Bounds without integrals for a sextic potential in three dimensions

A particle in three dimensions has H = −∇² + V with V = r⁶/2 (ħ²/2m = 1). E₀ is its lowest energy. Enclose E₀ between the extremes of local energies.

The ground state has no node, so work among radial states. Here ∇²ψ = ψ″ + 2ψ′/r, with weight r².

The positive function φ = exp(−∫W dr) has the local energy U = Hφ/φ = V + div W − W², where div W = W′ + 2W/r. Barta's inequality gives E₀ ≥ inf U. If φ has finite energy, its energy is an average of U, so E₀ ≤ sup U too.

With W = br³ + ar, U = (1/2 − b²)r⁶ − 2abr⁴ + (5b − a²)r² + 3a, and inf U is largest near a = 1.17 and b = 0.408. For W = 3r³/8 + 7r/6,
  div W = 15r²/8 + 7/2 and W² = 9r⁶/64 + 7r⁴/8 + 49r²/36
  U = 23r⁶/64 − 7r⁴/8 + 37r²/72 + 7/2
  U − 69/20 = 23r⁶/64 − 7r⁴/8 + 37r²/72 + 1/20 = (23/64)r²(r² − 4/3)² + (1/12)(r² − 3/4)² + 1/320 ≥ 0
so E₀ ≥ 69/20 = 3.45.

The same form can make sup U small instead. For W = 3r³/4 + r,
  div W = 15r²/4 + 3 and W² = 9r⁶/16 + 3r⁴/2 + r²
  U = −r⁶/16 − 3r⁴/2 + 11r²/4 + 3
  17/4 − U = r⁶/16 + 3r⁴/2 − 11r²/4 + 5/4 = (r² − 1)²(r²/16 + 55/64) + (49/64)(r² − 5/7)² ≥ 0
so E₀ ≤ 17/4 = 4.25. Here φ = e^(−3r⁴/16 − r²/2) decays.

So 3.45 ≤ E₀ ≤ 4.25, a gap of 22% of the zero-point energy. Numerically (uncertified) E₀ ≈ 3.648. On the same scale the lower bound misses it by 5.4%, and the upper by 17%.